A massless particle in a potential that changes its power in two dimensions: local-energy bounds for a nonlocal operator

In the continuum in two dimensions (ħ = c = 1), H = |p| + V(r), where |p| = √(−∇²) and V = 4(1 + r²)^(3/4). Bound the lowest level E for m = 0, |m| = 1 and |m| = 3. Gaps are relative to the kinetic energy.

Bounds are rounded outwards (lower ones down, upper ones up). Gaps come from the printed numbers.

Dividing out r^|m| turns each sector into the radial problem in D = 2 + 2|m| dimensions. The kernel of |p| is negative off the diagonal, so Barta's inequality survives: E ≥ inf L, with L = V + (|p|ψ)/ψ, for any positive ψ. Take ψ = z^h Q(z), with z = a²/(a² + r²), h = (D + 1)/2 and a polynomial Q. Since z^h is the Poisson kernel, |p| acts on it by a derivative in a, and further derivatives give |p|z^(h+j) = z^h Tⱼ(z)/a, with T₀ = 2hz − 1 and Tⱼ₊₁ = Tⱼ + [Tⱼ/2 − (1 − z)(hTⱼ + zTⱼ′)]/(h + j). For each number of terms, a is chosen anew and linear programs choose Q, which is rounded to integers, and interval arithmetic proves each infimum. The tables show L at a few radii, the Ritz upper bound from the same functions, and the gap between the two bounds.

For m = 0, D = 2, and the recursion starts with T₀ = −1 + 3z, T₁ = −1/3 − 2z + 5z², T₂ = −1/5 − 3z/5 − 3z² + 7z³ and T₃ = −1/7 − 12z/35 − 6z²/7 − 4z³ + 9z⁴.
- a = 0.8 and Q = 1 give L = V + (−5 + 15z)/4 ≥ 6.17, tightest at r ≈ 0.53. This ψ has ⟨|p|⟩ = 5/4 and ⟨V⟩ ≈ 5.6081.
- a = 1 and Q = 1 + 4z give L = V + (−7 − 15z + 60z²)/(3Q) ≥ 6.25, tightest at r ≈ 0.58.
- a = 1.5 and Q = 12 − 51z + 67z² give L = V + (−84 + 978z − 4560z² + 4690z³)/(15Q) ≥ 6.433, tightest at r ≈ 0.37 and 1.2.
- a = 1.2 and Q = 12 − 106z + 383z² − 165z³ give L = V + (−3118 + 7851z − 161445z² + 350805z³ − 155925z⁴)/(126Q) ≥ 6.442, tightest at r ≈ 0 and 0.70.
- a = 1 and Q = 181 − 2087z + 11042z² − 14905z³ + 8853z⁴ − 2036z⁵ give L ≥ 6.4521, tightest at r ≈ 0, 0.39 and 0.82.
terms | L(0.08) | L(0.25) | L(0.5) | L(1.2) | L(2.5) | lower | upper | gap | lower bound's time
1 | 6.48 | 6.35 | 6.18 | 7.71 | 16.77 | 6.17 | 6.859 | 43% | 10 ms
2 | 6.52 | 6.43 | 6.27 | 7.42 | 15.97 | 6.25 | 6.466 | 13% | 0.2 s
3 | 6.438 | 6.435 | 6.436 | 6.435 | 16.47 | 6.433 | 6.4665 | 2.1% | 0.2 s
4 | 6.444 | 6.451 | 6.450 | 6.542 | 8.501 | 6.442 | 6.4545 | 0.78% | 0.3 s
6 | 6.4525 | 6.4527 | 6.4526 | 6.4655 | 9.698 | 6.4521 | 6.45400 | 0.12% | 0.4 s
With up to eight terms Ritz reaches 6.45394, which leaves a gap of 0.11% of the kinetic energy, itself about 1.61.

For |m| = 1, D = 4, and the recursion starts with T₀ = −1 + 5z, T₁ = −1/5 − 2z + 7z², T₂ = −3/35 − 3z/7 − 3z² + 9z³ and T₃ = −1/21 − 4z/21 − 2z²/3 − 4z³ + 11z⁴.
- a = 1 and Q = 1 give L = V + (−1 + 5z) ≥ 7.71, tightest at r ≈ 0.58. This ψ has ⟨|p|⟩ = 2 and ⟨V⟩ ≈ 6.5641.
- a = 1.2 and Q = 1 + 3276z give L = V + (−3281 − 32735z + 114660z²)/(6Q) ≥ 7.82, tightest at r ≈ 0.58.
- a = 1.5 and Q = 7 − 33z + 45z² give L = V + (−298 + 5720z − 25620z² + 28350z³)/(105Q) ≥ 8.016, tightest at r ≈ 0.69.
- a = 2 and Q = 1 + 3406z − 23838z² + 65335z³ − 83696z⁴ + 44335z⁵ give L ≥ 8.0382, tightest at r ≈ 0 and 0.86.
- With four terms the search removed under 15% of the error, so no bound is listed.
terms | L(0.12) | L(0.4) | L(0.8) | L(1.5) | L(4) | lower | upper | gap | lower bound's time
1 | 7.97 | 7.78 | 7.85 | 10.22 | 32.78 | 7.71 | 8.565 | 32% | 10 ms
2 | 7.98 | 7.87 | 7.93 | 9.87 | 30.30 | 7.82 | 8.077 | 9.7% | 0.3 s
3 | 8.081 | 8.043 | 8.021 | 8.054 | 33.68 | 8.016 | 8.0530 | 1.4% | 0.3 s
6 | 8.0385 | 8.0394 | 8.0384 | 8.0598 | 33.55 | 8.0382 | 8.04096 | 0.10% | 0.7 s
With up to eight terms Ritz reaches 8.04088, which leaves a gap of 0.10% of the kinetic energy, itself about 2.64.

For |m| = 3, D = 8, and the recursion starts with T₀ = −1 + 9z, T₁ = −1/9 − 2z + 11z², T₂ = −1/33 − 3z/11 − 3z² + 13z³ and T₃ = −5/429 − 12z/143 − 6z²/13 − 4z³ + 15z⁴.
- a = 1 and Q = 1 give L = V + (−1 + 9z) ≥ 10.2, tightest at r ≈ 0.93. This ψ has ⟨|p|⟩ = 4 and ⟨V⟩ ≈ 6.6467.
- a = 1.2 and Q = 1 + 3931z give L = V + (−19700 − 353385z + 1945845z²)/(54Q) ≥ 10.29, tightest at r ≈ 0.92.
- a = 1.5 and Q = 2 − 13z + 23z² give L = V + (−248 + 7470z − 41976z² + 59202z³)/(297Q) ≥ 10.443, tightest at r ≈ 0.92.
- a = 1.5 and Q = 9 − 49z + 83z² − 31z³ give L = V + (−14696 + 409176z − 1991484z² + 3096522z³ − 1196910z⁴)/(3861Q) ≥ 10.486, tightest at r ≈ 0.78 and 1.5.
terms | L(0.15) | L(0.5) | L(1) | L(2) | L(5) | lower | upper | gap | lower bound's time
1 | 11.87 | 10.93 | 10.23 | 14.17 | 45.40 | 10.2 | 10.647 | 11% | 7 ms
2 | 11.33 | 10.76 | 10.31 | 13.79 | 43.20 | 10.29 | 10.528 | 5.6% | 0.1 s
3 | 10.833 | 10.623 | 10.450 | 10.725 | 46.42 | 10.443 | 10.5109 | 1.6% | 0.2 s
4 | 10.529 | 10.504 | 10.501 | 12.942 | 46.40 | 10.486 | 10.5103 | 0.58% | 0.3 s
With up to eight terms Ritz reaches 10.5073, which leaves a gap of 0.50% of the kinetic energy, itself about 4.22.

The step from m = 0 to |m| = 1 is between 1.5842 and 1.5888.